A sum of squares for two coupled anharmonic coordinates

(a) A particle in two dimensions has H = −∇² + V with V = x⁴/4 + 9x²y² + 4y⁴ (ħ²/2m = 1). E₀ is its lowest energy. Enclose E₀ between a sum of squares and a Gaussian.
(b) As in (a), with V = x⁴ + 9x²y² + 4y⁴.

Bounds are rounded outwards (lower ones down, upper ones up). Gaps and percentages come from the rounded numbers as printed.

(a) For any real vector field W, H = ΣAᵢ†Aᵢ + U with Aᵢ = ∂ᵢ + Wᵢ and U = V + div W − |W|². So E₀ ≥ min U.

W = (x, y) has div W = 2 and |W|² = x² + y², so
  U = x⁴/4 + 9x²y² + 4y⁴ − x² − y² + 2
    = (1/4)(x² + 2y² − 2)² + 3y⁴ + 8x²y² + y² + 1
and E₀ ≥ 1.

W = (x, 2y) has div W = 3 and |W|² = x² + 4y², so
  U = x⁴/4 + 9x²y² + 4y⁴ − x² − 4y² + 3
    = (1/4)(x² + 4y² − 2)² + 7x²y² + 2
and E₀ ≥ 2.

Upper bound. Let ψ² be Gaussian with variances (α, β) and mean 0, so that its kinetic energy is 1/(4α) + 1/(4β). Here ⟨V⟩ = 3α²/4 + 9αβ + 12β². With α = 1/3 and β = 1/6, E₀ ≤ (3/4 + 3/2) + (1/12 + 1/2 + 1/3) = 19/6 < 3.17.

So 2.00 ≤ E₀ ≤ 3.17, a gap of 38% of the zero-point energy. Numerically (uncertified) E₀ ≈ 3.081. On the same scale the lower bounds 1.00 and 2.00 miss it by 68% and 35%, and the upper by 2.9%.

(b) W = (4x/3, 4y/3) has div W = 8/3 and |W|² = 16x²/9 + 16y²/9, so
  U = x⁴ + 9x²y² + 4y⁴ − 16x²/9 − 16y²/9 + 8/3
    = (x² + y² − 8/9)² + 3y⁴ + 7x²y² + 152/81
and E₀ ≥ 152/81 > 1.87.

W = (4x/3, 2y) has div W = 10/3 and |W|² = 16x²/9 + 4y², so
  U = x⁴ + 9x²y² + 4y⁴ − 16x²/9 − 4y² + 10/3
    = (x² + 3y²/2 − 8/9)² + (7/4)(y² − 8/21)² + 6x²y² + 1298/567
and E₀ ≥ 1298/567 > 2.28.

Upper bound. Here ⟨V⟩ = 3α² + 9αβ + 12β². With α = 3/10 and β = 1/5, E₀ ≤ (5/6 + 5/4) + (27/100 + 27/50 + 12/25) = 253/75 < 3.38.

So 2.28 ≤ E₀ ≤ 3.38, a gap of 33% of the zero-point energy. Numerically (uncertified) E₀ ≈ 3.297. On the same scale the lower bounds 1.87 and 2.28 miss it by 43% and 31%, and the upper by 2.5%.